Onsager's bound for 93 line charges in a round harmonic trap

93 classical line charges (or point vortices) move in a plane: 8 of kind A (charge q = 1, stiffness s = 1), 20 of kind B (charge q = 1, stiffness s = 2), 25 of kind C (charge q = 2, stiffness s = 4) and 40 of kind D (charge q = 3, stiffness s = 6). A pair at distance r has the energy −qq′ ln r, and the trap gives each particle qsρ²/2, where ρ is its distance from the centre. Enclose the lowest energy E₀.

Bounds are rounded outwards (lower ones down, upper ones up). Percentage gaps come from the printed bounds.

Onsager's idea is to smear each charge over a disc of radius a. By Newton's theorem that can only lower the repulsions, and it adds the self-energy q²(1/8 − ½ ln a). The result is a charged fluid, whose energy is convex in its density, so it can't lie below the fluid's equilibrium.

The fluid. A layer that encloses the charge y balances at ρ² = y/s, and adds (y/2)(1 − ln(y/s)) per unit charge, whose integral is y²(3/8 − ¼ ln(y/s)). Stiffer kinds lie inside, with empty gaps between them.
kind | y | ρ | energy
D | 0 to 120 | 0 to 4.472 | −5384.6
C | 120 to 170 | 5.477 to 6.519 | −9408.4
B | 170 to 190 | 9.22 to 9.747 | −6300.6
A | 190 to 198 | 13.784 to 14.071 | −3311.9
The total is −24405.5.

Smearing also raises a particle's trap energy by (1/4)qsa². The two costs are least at a² = q/s, when the disc has the fluid's density, and then total q²(3/8 − ½ ln a). The table uses the unrounded a.
kind | a | cost each | cost in all
A | 1 | 0.375 | 3.0
B | 0.7071 | 0.54829 | 11.0
C | 0.7071 | 2.19315 | 54.8
D | 0.7071 | 4.93458 | 197.4
Subtracting 266.2 gives E₀ ≥ −24671.7.

The best of 259 numerical descents gives −24671.7 ≤ E₀ ≤ −24658.7. Its particles lie at these ρ:
kind | fluid | crystal | 2a | median distance to the nearest particle of any kind
A | 13.78–14.07 | 8 at 13.91 | 2.00 | 4.56
B | 9.22–9.75 | 20 at 9.47–9.49 | 1.41 | 2.90
C | 5.48–6.52 | 25 at 6.00 | 1.41 | 1.50
D | 0.00–4.47 | 1 at 0.01, 7 at 1.41–1.42, 13 at 2.57–2.71, 19 at 3.85–3.89 | 1.41 | 1.25

Overlapping discs account for 1.8% of the gap (uncertified, from unrounded values): 72 DD pairs within 1.41, the closest at 1.22. The rest is the smeared crystal's energy above the fluid's. Relative to Σq² = 488, the gap is 2.7%. Other shapes, each at its best size, do no better:
smearing | lower bound | gap
hollow rings | −24695.3 | 7.5%
Gaussian clouds | −24681.1 | 4.6%
discs of one radius, 0.71 | −24672.1 | 2.7%